Bounds on the spin states of a triangle of two-orbital ions with nine electrons

The cluster has six orbitals and nine electrons, with model parameters in eV:
- ions A, B and C: orbitals a and b at ε = 0, with b raised by 0.5; U = 2, J = 0.3
Each atom has Σ εᵢnᵢ + U Σ nᵢ↑nᵢ↓, plus Kanamori's (U − 5J/2)nᵢnⱼ − 2J Sᵢ·Sⱼ + J(c†ᵢ↑c†ᵢ↓cⱼ↓cⱼ↑ + h.c.) for each pair of its orbitals. The hopping −t Σσ (c†ᵢσ cⱼσ + h.c.) has t = 1.4 for A(a)–B(a), B(a)–C(a) and A(a)–C(a); t = 0.35 for A(b)–B(b), B(b)–C(b) and A(b)–C(b).

E(S) is this finite model's lowest energy with total spin S, measured from 15 eV, the rounded minimum without hopping. Which spin is lowest, and how much of the Hilbert space does a proof need?

Bounds are rounded outwards (lower ones down, upper ones up, after a tiny safety margin that can shift even round values). Unless stated otherwise, differences and percentages come from the printed numbers.

Write n(s) for an atom with n electrons and spin s. The atomic multiplets used below are
- A, B and C: 1(1/2) at 0; 2(1) at 1.6; 2(0) at 1.917, 2.2 and 3.083; 3(1/2) at 5 and 5.5; 4(0) at 10

Sort the states of spin S into classes by the multiplet on each atom, merging classes that differ by a symmetry of the bond pattern. If a state's parts have lengths xₖ, then ⟨H⟩ ≥ Σ fₖxₖ² − 2Σ τₖₗxₖxₗ, where fₖ is class k's atomic energy and τₖₗ, for l < k, is the norm of the hopping between two classes. So this comparison matrix's lowest eigenvalue bounds E(S) from below. H also conserves the parity of the electron count in each of {A(a), B(a), C(a)} and {A(b), B(b), C(b)}, so each parity sector can have its own matrix, and E(S) is at least the least of their bounds. Numerically a lowest state lies in (odd, even) for S = 1/2 and (even, odd) for S = 3/2. There the matrix has seven classes for S = 1/2 and three classes for S = 3/2. Hopping within a class lowers f by the amount shown.

class | A B C | f | τ to earlier rows, S = 1/2 | τ to earlier rows, S = 3/2 | x² at the bound, S = 1/2 | true weight
1 | 3(1/2) 3(1/2) 3(1/2) | 0 | no such state | – | – | –
2 | 3(1/2) 3(1/2) 3(1/2) | 0.5 | – | no such state | 0.335 | 0.003
3 | 3(1/2) 3(1/2) 3(1/2) | 1 | no such state | – | – | –
4 | 3(1/2) 3(1/2) 3(1/2) | 1.5 | – | no such state | 0.052 | 0.498
5 | 4(0) 3(1/2) 2(1) | 1.6 | 2.14 to 2, 1.05 within | no such state | 0.266 | 0.0008
6 | 4(0) 3(1/2) 2(1) | 2.1 | no such state | 2.27 to 3, 1.60 within | – | –
7 | 4(0) 3(1/2) 2(0) | 2.2 | 2.01 to 2, 1.21 to 5, 0.926 within | no such state | 0.177 | 0.0001
8 | 4(0) 3(1/2) 2(0) | 2.417 | 0.675 to 2, 0.915 to 4, 0.413 to 5, 0.239 to 7, 1.45 within | no such state | 0.089 | 0.078
9 | 4(0) 3(1/2) 2(0) | 3.583 | 0.187 to 2, 3.30 to 4, 0.114 to 5, 0.0661 to 7, 0.360 to 8, 2.34 within | no such state | 0.062 | 0.420
10 | 4(0) 4(0) 1(1/2) | 5 | 0.606 to 5, 0.350 to 7, 1.91 to 8, 0.529 to 9 | no such state | 0.019 | 0.00001

With their entries unrounded, the matrices' lowest eigenvalues are at least −3.299 and −1.535. Next, keep all states below a cut in f. Alone they give an upper bound. Keeping their coupling to the rest, whose own block is replaced by floors from its comparison matrix, gives a lower bound. For S = 1/2 the cuts keep 8 and 52 of 70 states. The last row is a verified diagonalization, and the others took 0.1 s in all.

method | E(1/2) | E(3/2)
classes by charge alone | ≥ −4.593 | ≥ −2.271
classes by multiplet | ≥ −4.361 | ≥ −2.035
classes by multiplet and parity | ≥ −4.361 | ≥ −2.035
cut at 1 eV | [−4.361, 0.001] | [−2.035, 0.001]
cut at 3 eV | [−2.076, −1.258] | [−1.479, −1.478]
all states | [−1.5585, −1.5584] | [−1.4783, −1.4782]

For S = 1/2 the multiplet bound in the sector shown misses the last row's upper end by 1.7406 eV, or 112% of |E(1/2)|, which measures the gain from hopping. Making the true state's couplings between classes all negative accounts for 13% of the unrounded slack; that part is interference around loops of classes. The ground state is a doublet, and the quartet is 80.1 to 80.3 meV higher. Given its upper bound, the rows down to the cut at 3 eV already exclude the other spin shown.

With every hopping scaled, the bound by multiplet and parity and a numerical eigenvector give these brackets.

factor | E(1/2) | E(3/2) | width/|E(1/2)|
0.25 | [−0.0306, −0.0232] | [−0.00001, 0.00001] | 32%
0.5 | [−1.188, −0.099] | [−0.495, −0.089] | 1100%
1.5 | [−7.622, −3.592] | [−3.618, −3.031] | 112%
2 | [−10.907, −5.660] | [−5.212, −4.596] | 93%